Lehmann's bounds on two ¹Σ⁺ levels of NC¹¹⁺ at R = 1 bohr

Two electrons move in the continuum around fixed nuclei: N and C are a distance R apart, where R = 1. In atomic units Ĥ = h₁ + h₂ + 1/r₁₂, with h = −∇²/2 − 7/r_N − 6/r_C. Energies omit the nuclear repulsion, 42/1 = 42. The point group is C∞v, of whose rotations about the z axis only multiples of 45° are used to sort the states. In the sector ¹Σ⁺ (totally symmetric), the levels are E₀ ≤ E₁ ≤ …, with each multiplet counted once. Enclose the lowest few together.

Energy bounds are rounded outwards (lower ones and ρ down, upper ones up), and certified gaps are rounded up. The height above E₀ and its percentage come from the printed bounds.

The states of h below −3.81 are counted by the eigenvalues above 1 of its Birman–Schwinger kernel. Expanding that in 1300 Sturmians, with a bound on the rest, shows that eigenvalue number 32 is at most 0.975, so there are only 31: 11×σ + 6×π + 3×δ + φ. Gaussian orbitals |i⟩ approximate those, and 4×σ + 2×π more allow for correlation. Bounds on their residuals prove h ≥ Σ eᵢ|i⟩⟨i| − 3.81(1 − P), where P projects on all 39. These are the main ones used below, with their radius about the centre of charge, their mean inverse distance from each kind of centre (which shows where they sit) and their e:

orbital | √⟨r²⟩ | ⟨1/r_N⟩ | ⟨1/r_C⟩ | e
1σ | 0.513 | 6.96 | 1.02 | −30.564
2σ | 0.591 | 1.06 | 5.96 | −25.102
3σ | 0.591 | 1.99 | 1.90 | −13.190
4σ | 1.0 | 1.80 | 0.82 | −10.449
5σ | 1.2 | 0.87 | 1.61 | −9.196

Without repulsion a configuration has its bare energy, the sum of its e. A state with an electron outside P is only known to lie above −30.564 − 3.81 = −34.374, a ceiling on every bound from these orbitals. Bazley's projection restores part of the repulsion: by Cauchy–Schwarz, 1/r₁₂ is at least the operator that is (Q r₁₂ Q)⁻¹ on a set Q of configurations and 0 elsewhere, so that replacement lowers every level.

Alone in Q, a configuration is lifted by 1/⟨r₁₂⟩, which is less than its true ⟨1/r₁₂⟩, while the others stay at their bare energies. The lowest few are:

sector | configuration | bare | ⟨r₁₂⟩ | bare + 1/⟨r₁₂⟩ | ⟨1/r₁₂⟩
¹Σ⁺ | (1σ)² | −30.564 − 30.564 = −61.128 | 0.3167 | −57.97 | 4.34
¹Σ⁺ | 1σ 2σ | −30.564 − 25.102 = −55.666 | 1.005 | −54.67 | 1.09
¹Σ⁺ | (2σ)² | −25.102 − 25.102 = −50.204 | 0.3723 | −47.52 | 3.71
¹Σ⁺ | 1σ 3σ | −30.564 − 13.190 = −43.754 | 0.7035 | −42.33 | 1.99
¹Σ⁺ | 1σ 4σ | −30.564 − 10.449 = −41.013 | 0.8089 | −39.78 | 1.74
¹Σ⁺ | 1σ 5σ | −30.564 − 9.196 = −39.760 | 1.409 | −39.05 | 0.859
¹Σ⁺ | 2σ 3σ | −25.102 − 13.190 = −38.292 | 0.7312 | −36.92 | 1.89

That projection supplies a ρ ≤ Eₙ. Take the lowest n Ritz functions ψ of K correlated Gaussians, with upper bounds λ and residuals r = (Ĥ − λ)ψ. If their matrix of (Ĥ − x)(Ĥ − ρ) has k negative eigenvalues, then at least k levels lie between x and ρ, so Eₙ₋ₖ > x. That is Lehmann's bound. Even with half its kinetic energy, h is certified to stay above −63. So with T the electrons' kinetic energy and any s > 0, Ĥ + c ≥ (T + s)/2 for c = 126 + s/2. Dividing the product by Ĥ + c gives a weighted bound, in which (ρ + c)μ takes the place of ‖r‖² when x is near λ, for a certified μ ≥ 2⟨r|(T + s)⁻¹|r⟩. For comparison, "one by one" estimates the gap from applying that to single functions from the top down, each taking as its ρ the better of the result for the level above and Bazley's bound on it.

¹Σ⁺ has 15·16/2 (σ⊗σ) + 8·9/2 (π⊗π) + 3·4/2 (δ⊗δ) + 1·2/2 (φ⊗φ) = 163 configurations. With Q made from the lowest orbitals:

orbitals | size of Q | E₀ ≥ | E₁ ≥ | E₂ ≥
1 | 1 | −57.971 | −55.666 | −50.204
2 | 3 | −57.952 | −54.649 | −47.492
3 | 6 | −57.893 | −54.622 | −47.413
5 | 7 | −57.888 | −54.622 | −47.412
8 | 13 | −57.831 | −54.617 | −47.400
12 | 25 | −57.804 | −54.608 | −47.328
18 | 47 | −57.785 | −54.606 | −47.319
31 | 94 | −57.766 | −54.603 | −47.290
36 | 121 | −57.636 | −54.595 | −47.213
39 | 163 | −57.386 | −54.578 | −46.966

Take n = 2, ρ = −46.97, s = 20 and c = 136. In brackets is each Ritz value's gap to its weighted lower bound, with both rounded outwards:

K | λ₀ | λ₁ | seconds
8 | −56.529 (8.324) | −53.982 (9.716) | 0.1
16 | −56.878 (1.255) | −54.424 (1.926) | 0.2
32 | −56.931 (0.142) | −54.487 (0.343) | 0.5
64 | −56.937 (0.014) | −54.498 (0.029) | 1.5
128 | −56.93808 (0.00064) | −54.4994 (0.0021) | 4.7
256 | −56.938103 (0.000100) | −54.49955 (0.00023) | 20

At K = 256, the certified gaps compare with the estimates from the matrix's diagonal alone:

level | ‖r‖²/(ρ − λ) | unweighted gap | μ(ρ + c)/(ρ − λ) | weighted gap | one by one
E₀ | 12.1/9.968103 ≈ 1.2 | 1.3 | 1.11×10⁻⁵·89.03/9.968103 ≈ 9.9×10⁻⁵ | 0.000100 | 0.00037
E₁ | 12.5/7.52955 ≈ 1.7 | 1.7 | 1.90×10⁻⁵·89.03/7.52955 ≈ 0.00022 | 0.00023 | 0.00022

level | leading configurations (uncertified) | best enclosure | height above E₀
E₀ | (1σ)² 98% | [−56.938203, −56.938103] | —
E₁ | 1σ 2σ 98% | [−54.49978, −54.49955] | [2.438323, 2.438653] (±0.0068%)